Four particles on a line with contact forces, of masses 3, 3, 1 and 2

In the 1D continuum (ħ = 1), four particles with masses 3, 3, 1 and 2 have
H = p₁²/6 + p₂²/6 + p₃²/2 + p₄²/4 − δ(x₁₂) + δ(x₁₃) − 3δ(x₁₄) + δ(x₂₃) − 3δ(x₂₄) − 3δ(x₃₄).
E is the bottom of the spectrum at zero total momentum, with no exchange symmetry imposed. Here xᵢⱼ = xᵢ − xⱼ.

Final and intermediate bounds are rounded outwards (lower ones down, upper ones up). Percentage gaps come from the printed bounds.

1. Pairs. If the momentum k is conjugate to a separation x, the lowest level of ak² − gδ(x) is −g²/(4a). A sum of such terms is at least the sum of their minima, and repulsions can be dropped. If each particle splits its kinetic energy equally among its attractive pairs, they get a = 1/6, 1/6, 1/6, 7/12, and E ≥ −(1/(1/6) + 2·9/(1/6) + 9/(7/12))/4 = −453/14 ≥ −32.36.

2. Local energy. The kinks of ψ = exp(−0.05(30|x₁₂| − 15|x₁₃| + 72|x₁₄| − 15|x₂₃| + 72|x₂₄| + 40|x₃₄|)) cancel every δ. With the particles in a given order, ψ decays along each gap at a rate that sums the coefficients across it. Let Q = Σ (change of rate at a particle)²/(its mass). With rates in units of 0.05, Hψ/ψ = −(1/800)Q. Up to symmetry the orders are
1234: rates 87, 114, 184; Q = 87²/3 + 27²/3 + 70² + 184²/2 = 24594
1243: rates 87, 114, 10; Q = 87²/3 + 27²/3 + 104²/2 + 10² = 8274
1324: rates 87, 127, 184; Q = 87²/3 + 40² + 57²/3 + 184²/2 = 22134
1342: rates 87, 127, 87; Q = 87²/3 + 40² + 40²/2 + 87²/3 = 7446
1423: rates 87, 127, 10; Q = 87²/3 + 40²/2 + 117²/3 + 10² = 7986
3124: rates 10, 127, 184; Q = 10² + 117²/3 + 57²/3 + 184²/2 = 22674
By Barta's inequality the worst order, 1234, gives E ≥ −(1/800)·24594 ≥ −30.75.

3. The same ψ as a trial state. An order's weight is its relative multiplicity (1 unless marked) over the product of its rates:
Σ weights = 1/1824912 + 1/99180 + 1/2033016 + 1/961263 + 1/110490 + 1/233680 ≤ 0.000025493,
Σ weights·Q = 24594/1824912 + 8274/99180 + 22134/2033016 + 7446/961263 + 7986/110490 + 22674/233680 ≥ 0.28484,
so E ≤ −(1/800)·0.28484/0.000025493 ≤ −13.96.

Result: −30.75 ≤ E ≤ −13.96. Relative to the trial state's total binding, 13.96, the gaps are 132% (equal shares) and 120% (local energy). Orders equivalent to 1234 hold 2.1% of ψ², and those equivalent to 1243, with the largest weight, hold 39.6%.

The same argument bounds each pair of fragments. Their largest Q (0 for one without attraction) add up to one of these values, each shown for one split:
234 and 1: 57²/3 + 55² + 112²/2 = 10380
124 and 3: 102²/3 + 42²/3 + 144²/2 = 14424
123 and 4: 15²/3 + 45²/3 + 30² = 1650
34 and 12: 40² + 40²/2 + 30²/3 + 30²/3 = 3000
24 and 13: 72²/3 + 72²/2 = 4320
So the break-up threshold is at least −(1/800)·14424 = −18.03, which is too low for −13.96 to prove binding.